Weighted clusters for the spin-3/2 Heisenberg model on the hyperoctagon lattice

Spins 3/2 sit on the infinite hyperoctagon lattice (the cubic three-coordinated net (10,3)-a). Its 3D cell has four sites (A1 to A4), and A3(0,1,0) is A3 shifted by (0,1,0) cells. Each cell's six bonds are equivalent, with J = 1: A1–A2, A1–A3(0,1,0), A1–A4(0,0,−1), A2–A3, A2–A4, A3–A4(1,0,0).
H = Σ J Sᵢ·Sⱼ counts each bond once, with ħ = 1. Bound the ground-state energy per site, e.

Bounds are rounded outwards (lower ones down, upper ones up), and a tiny safety margin can shift even round values. Unless stated otherwise, gaps and percentages come from the printed numbers.

Let c be the mean of ⟨S·S⟩ over the bonds. Then e = 1.5 c. Adding angular momenta shows 3c ≥ −33/4 on a three-arm star (A1, A2, A3(0,1,0), A4(0,0,−1)). Multiplying by 0.5 gives e ≥ −4.1250.

Any state bounds e from above. These repeat a unit along the given cell vectors, perhaps with commuting or disjoint gates on top, so that interval arithmetic can evaluate them on the infinite lattice.
optimized unit | repeated by | e ≤
eight unentangled spins | (1,1,0) (1,0,1) (0,1,1) | −3.375 + 10⁻⁶
eight spins with 12 commuting gates exp(−iθSᶻSᶻ), one a bond, in local axes | (1,1,0) (1,0,1) (0,1,1) | −3.7700
one 8-site cluster | (1,1,0) (1,0,1) (0,1,1) | −3.6337
two 8-site clusters joined by seven 2-site gates | (1,1,2) (1,−1,0) (0,1,−1) | −3.7757

For Anderson's cluster bound, spread one cell's total coupling, 6 for c, over the matching terms in a cluster, to make an operator W. Averaged over its symmetry copies, ⟨W⟩ = 4e in the ground state, so e ≥ λ/4 for its lowest eigenvalue λ. The weights can be tuned, and other terms added with weights that cancel over equivalent places, since neither changes that average. These are four of 11 clusters tried with tuned weights, each the best trade-off of bound and simplicity in its size range:
I, A1 with its three neighbours: A1, A2, A3(0,1,0), A4(0,0,−1)
II, A1 with two of its three neighbours and two further sites: A1, A3(0,1,0), A4(0,0,−1), A2(0,1,0), A2(0,0,−1)
III, a bond with its four neighbours: A1, A2, A3, A4, A3(0,1,0), A4(0,0,−1)
IV, A1 with its three neighbours and four further sites: A1, A2, A3(0,1,0), A4(0,0,−1), A2(0,1,0), A2(0,0,−1), A3(−1,0,−1), A4(1,1,0)

The table has certified lower bounds on e, with the number of free weights in brackets. The gap is from a row's best bound to the best trial state's energy, relative to that energy's magnitude, 3.7757.
cluster | sites | bonds | equal weights | tuned weights | added pair terms | added four-site terms | gap | seconds
I | 4 | 3 | −4.1251 | none free | none free | none free | 9.3% | <0.1
II | 5 | 4 | −4.3944 | −4.3485 (1) | −4.3483 (4) | none free | 15% | 0.1
III | 6 | 5 | −4.1782 | −4.1251 (1) | −4.1251 (4) | −4.1251 (5) | 9.3% | 0.3
IV | 8 | 7 | −4.0958 | −4.0298 (3) | −3.9432 (18) | not run | 4.4% | 23
On IV, tuned weights close 21% of the gap from −4.0958 and added pair terms 27%. The 4 sites of I beat the 5 of II by 0.2232.

Number the sites of IV from 1 to 8. Each row's terms share its weight evenly.
for | terms | equal weight | mean in a ground state of that W | tuned weight
c | 1–2 | 6/7 | −3.035 | 0.8
c | 1–3, 1–4 | 12/7 | −2.344 | 2.8
c | 3–5, 4–6 | 12/7 | −2.848 | 1.2
c | 3–8, 4–7 | 12/7 | −2.848 | 1.2
Equal weights let c be −3.035 on 1–2 but −2.344 on the equivalent 1–3. Tuning gives these two terms the weights 0.80 and 1.4, and both means become −2.687 in a mixture of the tuned W's lowest states. For total Sᶻ = 1, 2, 3, 4, 5, W's lowest levels are −16.1192, −16.1192, −16.1192, −15.5501, −14.7276, and no other sector goes below the least of them. With these rounded weights, interval Cholesky factorization proves W ≥ −16.1192, so e ≥ −4.0298.

That optimum still tells apart operators that the lattice makes equivalent. Added terms equalize the sets (a), (b) and (c) in turn, each the best of up to four tried, using six of the 15 further free weights.
set | added terms | mean just before its turn | weight
(a) | S·S on 2–5, 2–6 | −2.442 | −0.68
(a) | S·S on 3–7, 4–8 | −2.022 | 0.68
(b) | S·S on 1–5, 1–6 | 2.022 | 0.09
(b) | S·S on 1–7, 1–8 | 2.163 | 0.09
(b) | S·S on 2–3, 2–4 | 2.165 | −2.12
(b) | S·S on 3–4 | 2.022 | 1.13
(b) | S·S on 5–8, 6–7 | 2.192 | 0.81
(c) | S·S on 2–7, 2–8 | −2.432 | −0.68
(c) | S·S on 3–6, 4–5 | −2.157 | 0.68
The four earlier weights are now 0.07, 2.43, 1.75, 1.75. With this rounding, W ≥ −15.7867, so e ≥ −3.9467, a gain of 0.0831. With unrounded weights, the three steps bring 20.4%, 48.4% and 31.2% of the gain. The table's −3.9432 comes from a separate certificate, with all 18 free weights tuned to seven decimals.

The best lower bound is the table's entry for IV with added pair terms, whose certificate isn't printed. So −3.9432 ≤ e ≤ −3.7757, which is 0.4007 to 0.5682 below the unentangled state's −3.375. Quantum Monte Carlo on 864 sites at temperature 1/20 gives an uncertified −3.8534 ± 0.0007, 54% of the way from the lower bound to the upper.